Effective mass along ∇z from the ground state's density, in a hexagonal lattice with space group P6₃mc

In the infinite continuum, H = −∇² + (∇²√ρ)/√ρ has ground state √ρ, where

ρ = 1 + 0.3 C₁ − 0.2 C₂
C₁ = [sin x − sin y − sin(x − y)] sin z
C₂ = sin 2z

The coordinates are the phases of the reciprocal basis vectors, in which ∇² = ∂x² + ∂x∂y + ∂y² + 0.5∂z². For small k along ∇z the lowest band is φ|k|². Bound φ = m/m*, which is also a mean-field condensate's superfluid fraction at this density.

Bounds are rounded outwards (lower ones down, upper ones up). Percentages come from the printed numbers.

For periodic u, the state √ρ exp(iκ(z + u)) has energy κ²J, where J = ⟨ρ|∇(z + u)|²⟩ is a mean over the cell. The best u is exact to order κ², so φ = min J/0.5. Subdividing the cell proves 0.13 ≤ ρ ≤ 1.87, so φ ≥ 0.13. By Cauchy–Schwarz, any conserved current also gives a lower bound. A uniform one gives φ ≥ 1/⟨1/ρ⟩ ≥ 0.87, and straight streamlines (Leggett) the mean of each line's harmonic mean, φ ≥ 0.89. At fixed z, ρ averages to 1 − 0.2 sin 2z, so the best u(z) gives the harmonic mean of that, φ ≤ 0.980.

Any u has a residual r = ∇·ρ∇(z + u), and correcting it would lower J by exactly ⟨r (−∇·ρ∇)⁻¹ r⟩. Replacing ρ there by its extremes puts the minimum between J − R/0.13 and J − R/1.87, where R = ⟨r (−∇²)⁻¹ r⟩. These nine waves are needed, with −∇²f = tf:

wave | t | mean square
f₁ = [sin x − sin y − sin(x − y)] cos z | 1.5 | 3/4
f₂ = cos 2z | 2 | 1/2
f₃ = [sin x − sin y − sin(x − y)] sin z | 1.5 | 3/4
f₄ = sin 2z | 2 | 1/2
f₅ = [cos x + cos y + cos(x − y)] sin 2z | 3 | 3/4
f₆ = [cos(2x − y) + cos(x − 2y) + cos(x + y)] sin 2z | 5 | 3/4
f₇ = [sin x − sin y − sin(x − y)] sin 3z | 5.5 | 3/4
f₈ = [cos 2x + cos 2y + cos(2x − 2y)] sin 2z | 6 | 3/4
f₉ = sin 4z | 8 | 1/2

∇z·∇C₁ = 0.5 f₁ and ∇z·∇C₂ = f₂. So u = 0 has r = 0.15 f₁ − 0.2 f₂ and R = 0.15²×(3/4)/1.5 + 0.2²×(1/2)/2 ≈ 0.02125, giving 0.673 ≤ φ ≤ 0.978, which gains nothing from below. Next vary u in f₁ and f₂.

−∇·(C₁∇f₁) = (3/4) f₄ − (3/4) f₅ + (5/4) f₆ − (3/4) f₈
−∇·(C₂∇f₁) = (1/4) f₃ + (5/4) f₇
−∇·(C₁∇f₂) = −(1/2) f₃ + (3/2) f₇
−∇·(C₂∇f₂) = 2 f₉

With coefficients c₁ and c₂, J = 0.5 − 0.225 c₁ + 0.2 c₂ + 1.125 c₁² + c₂². Near its minimum, u = 0.1 f₁ − 0.1 f₂ has J ≈ 0.4788 and
r = −0.01 f₃ − 0.0225 f₄ + 0.0225 f₅ − 0.0375 f₆ + 0.07 f₇ + 0.0225 f₈ − 0.04 f₉.
Then R ≈ 0.001346 (its largest parts being 50% from f₇, 16% from f₆ and 9.4% from f₅), so 0.936 ≤ φ ≤ 0.957. The best u has the symmetry of ∇z·∇ρ, and all such waves up to a cutoff give:

symmetrized waves in u | J/0.5 ≤ | φ ≥ | φ ≤ | width/(1 − φ) | time
5 with t ≤ 2 | 0.958 | 0.938 | 0.956 | 39% | 2 ms
13 with t ≤ 5 | 0.957 | 0.942 | 0.956 | 30% | 1 ms
31 with t ≤ 9.5 | 0.9544 | 0.9528 | 0.9543 | 3.3% | 5 ms
73 with t ≤ 19.5 | 0.95404 | 0.95389 | 0.95403 | 0.30% | 2 ms
162 with t ≤ 35.5 | 0.9540105 | 0.9540006 | 0.9540098 | 0.020% | 9 ms
361 with t ≤ 63 | 0.95400813 | 0.95400756 | 0.95400809 | 0.0012% | 20 ms

So 1.04820914 ≤ m*/m ≤ 1.04820973. Second order in ρ − 1 gives 1 − 0.02125/0.5, which is provably too high, by about 7.6% of 1 − φ. Along ∇x, φ lies in [0.9758, 0.9759], so that direction is lighter.

Changing the modulation gives:

ρ | second order | certified φ
1 + 0.15 C₁ − 0.1 C₂ | 0.9894 | [0.9891, 0.9892]
1 − 0.2 C₂ | 0.9800 | [0.9797, 0.9798]
1 + 0.3 C₁ | 0.9775 | [0.9762, 0.9763]